Quenched free energy of a disordered three-leg Ising ladder

Ising spins ± sit on an infinite three-leg ladder. A step adds a row of three, with weight x for each equal pair along a leg, u if its first two spins are equal and v if its last two are. Steps are independently of type A with v = 2 or B with v = 1, equally likely, and x = 2 and u = 2 throughout. Bound γ = lim ⟨ln Z⟩/N = −βf per step.

Bounds are rounded outwards (lower ones down, upper ones up), as are the least and greatest ratios below. Gaps come from the printed numbers.

The state is the last row up to reversal of all spins, +++, ++−, +−− or +−+. From the old state (row) to the new (column), the transfer matrices are A = [36 12 12 6; 24 18 12 6; 24 12 18 6; 24 12 12 9] and B = [18 12 6 6; 12 18 6 6; 12 12 9 6; 12 12 6 9].

By Jensen, averaging Z itself bounds γ from above: (1/2)A + (1/2)B = [54 24 18 12; 36 36 18 12; 36 24 27 12; 36 24 18 18]/2 has the characteristic polynomial 2λ⁴ − 135λ³ + 1800λ² − 8505λ + 13122 and top eigenvalue 51.6104, so γ ≤ 3.9438. Multiplying each type's matrix by some c > 0 only adds ⟨ln c⟩ to γ, but can improve this annealed bound (Morita). Annealing shifts the types' frequencies to 0.605 and 0.395, and c = (2, 3) counters that. It gives [126 60 42 30; 84 90 42 30; 84 60 63 30; 84 60 42 45]/2, with eigenvalue 123.6512, and subtracting (1/2) ln 2 + (1/2) ln 3 leaves γ ≤ 3.9216. Such weights on runs of 2, 3 and 4 steps give 3.9215484, 3.9215483 and 3.9215483. From below, ln Z is convex in the entries' logarithms, so each entry may be replaced by its geometric mean: [25.4558 12 8.48528 6; 16.9706 18 8.48528 6; 16.9706 12 12.7279 6; 16.9706 12 8.48528 9] has eigenvalue 49.7651, and γ ≥ 3.9073.

End the product of matrices with the column e = (1, 1, 1, 1), which doesn't change γ. A step M after the k steps W multiplies Z by a weighted mean of the ratios of WMe's components to We's, whatever came earlier. So the mean logarithms of the least and greatest ratio bound γ.
k = 0: Ae = (66, 60, 60, 57): 57 to 66; Be = (42, 42, 39, 39): 39 to 42. So (1/2) ln 57 + (1/2) ln 39 ≤ γ ≤ (1/2) ln 66 + (1/2) ln 42, or 3.853 ≤ γ ≤ 3.964.
k = 1: AAe = (4158, 3726, 3726, 3537): 1179/19 to 63; ABe = (2718, 2466, 2448, 2331): 204/5 to 453/11; BAe = (2610, 2574, 2394, 2385): 795/13 to 435/7; BBe = (1728, 1728, 1593, 1593): 531/13 to 288/7. So (1/4) ln(1179/19) + (1/4) ln(204/5) + (1/4) ln(795/13) + (1/4) ln(531/13) ≤ γ ≤ (1/4) ln 63 + (1/4) ln(453/11) + (1/4) ln(435/7) + (1/4) ln(288/7), or 3.914 ≤ γ ≤ 3.927.
k = 2: AAAe = (260334, 232794, 232794, 221049): 1437/23 to 4821/77; AABe = (170802, 152982, 152874, 145179): 2831/69 to 3163/77; ABAe = (167886, 152010, 150930, 143721): 61.642 to 61.769; ABBe = (111618, 101250, 100440, 95661): 1395/34 to 41.067; BAAe = (163134, 160542, 149364, 148797): 62.370 to 62.504; BABe = (107190, 105678, 98226, 97875): 41.030 to 1191/29; BBAe = (106542, 106326, 98064, 98037): 1969/32 to 1973/32; BBBe = (70956, 70956, 65367, 65367): 2421/59 to 657/16. The unrounded ratios give 3.9207 ≤ γ ≤ 3.9223.

Gaps are relative to the plain annealed bound's excess over the last row's midpoint, 0.0223.
k | sequences | γ ≥ | γ ≤ | gap | time
2 | 8 | 3.9207 | 3.9223 | 7.2% | <0.01 s
3 | 16 | 3.92144 | 3.92165 | 0.94% | <0.01 s
4 | 32 | 3.921533 | 3.921562 | 0.13% | <0.01 s
5 | 64 | 3.9215462 | 3.9215503 | 0.018% | <0.01 s
6 | 128 | 3.92154801 | 3.92154857 | 0.0025% | <0.01 s

The periodic chain AB = [1008 864 432 414; 864 828 396 378; 864 792 414 378; 828 756 378 369] grows at 3.9186 per step, below γ. Long pure stretches, with eigenvalues 33 + 3√97 and (45 + 9√17)/2, give 3.9254, above γ.